The best order of 5 unequal screened charges in a quartic well

5 classical particles move on the x axis: 2 of kind A (charge q = 2, trap energy 0.5x⁴), 2 of kind B (charge q = 3, trap energy 0.75x⁴) and 1 of kind C (charge q = 9, trap energy 2.25x⁴). A pair at distance r adds qq′ exp(−r)/r. Find the order in the ground state, and enclose its energy E₀.

Bounds, including the cost of other orders, are rounded outwards (lower ones down, upper ones up), and the closest rival's energy down and its slack up. Percentages come from the printed bounds.

In a fixed order each pair energy is convex in x′ − x, so it lies above its tangent at trial positions, a constant force qq′ e⁻ʳ(1 + r)/r². The particles then decouple. With G the net force on one from the others, minimizing qx⁴/4 − Gx gives E ≥ E_trial − Σ [qx⁴/4 − Gx + ¾(G⁴/q)^(1/3)] for that whole order. Take ABBCA at −1.849, −1.151, −0.366, 0.808, 1.847. For each later particle, a row gives the distance, the pair energy and the force on that particle.
A₁ | 0.698, 4.277187, 10.405 | 1.483, 0.91823, 1.5374 | 2.657, 0.475292, 0.6542 | 3.696, 0.026864, 0.0341
B₂ | 0.785, 5.229398, 11.8911 | 1.959, 1.943329, 2.9353 | 2.998, 0.09984, 0.1331
B₃ | 1.174, 7.109416, 13.1651 | 2.213, 0.296535, 0.4305
C₄ | 1.039, 6.129499, 12.0289
particle | G | qx³ | slack
A₁ | −12.6307 | −12.6427 | 3.5×10⁻⁶
B₂ | −4.5545 | −4.5745 | 1.7×10⁻⁵
B₃ | −0.1671 | −0.1471 | 0.00016
C₄ | 4.7257 | 4.7476 | 1.4×10⁻⁵
A₅ | 12.6266 | 12.6017 | 1.5×10⁻⁵
The rows' pair energies sum to 5.697573 + 7.272567 + 7.405951 + 6.129499, and the trap adds 13.951758. The minimum for ABBCA is therefore in [40.45713, 40.45735].

trial for ABBCA | lower | upper | gap/E₀
equal spacing 0.9 from −1.9, matched to the equilibrium | 17 | 44 | 67%
equilibrium rounded to 0.1 | 37.3 | 40.8 | 8.7%
equilibrium rounded to 0.01 | 40.30 | 40.46 | 0.40%
equilibrium rounded to 0.001 | 40.45713 | 40.45735 | 0.00054%

The closest rival, ACABB, taken at −1.852, −0.815, 0.239, 0.938, 1.713, has the unbalanced forces 0.027, −0.02, −0.014, 0.012, −0.011, so it can't go below its energy less its slack, 40.5070 − 0.0004 = 40.5066. Certifying all 16 orders (up to reflection) at their equilibria, in interval arithmetic, took 0.01 s.
rank | order | spacings | E, at least
1 | ABBCA | 0.70, 0.78, 1.17, 1.04 | 40.45733
2 | ACABB | 1.04, 1.05, 0.70, 0.77 | 40.5069
3 | ABBAC | 0.68, 0.75, 0.69, 1.02 | 40.621
4 | ACBAB | 1.04, 1.17, 0.69, 0.68 | 40.705
5 | ABABC | 0.68, 0.66, 0.68, 1.13 | 40.784
6 | BBAAC | 0.76, 0.66, 0.60, 1.01 | 40.848
7 | AABBC | 0.59, 0.66, 0.78, 1.14 | 40.872
8 | BABAC | 0.66, 0.66, 0.69, 1.02 | 40.915
9 | ABACB | 0.70, 0.69, 1.06, 1.13 | 40.979
10 | BAABC | 0.66, 0.57, 0.68, 1.12 | 41.111
11 | AABCB | 0.60, 0.68, 1.17, 1.13 | 41.182
12 | BAACB | 0.68, 0.60, 1.05, 1.12 | 41.250
13 | ABCBA | 0.70, 1.15, 1.15, 0.70 | 41.394
14 | AACBB | 0.61, 1.01, 1.16, 0.79 | 41.451
15 | ABCAB | 0.70, 1.14, 1.04, 0.69 | 41.53
16 | BACAB | 0.69, 1.03, 1.03, 0.69 | 41.68
The first equilibrium's energy is at most 40.45734. So 40.45733 ≤ E₀ ≤ 40.45734, and the ground state is ABBCA. Any inequivalent order costs at least 0.049 more, about 0.12% of E₀.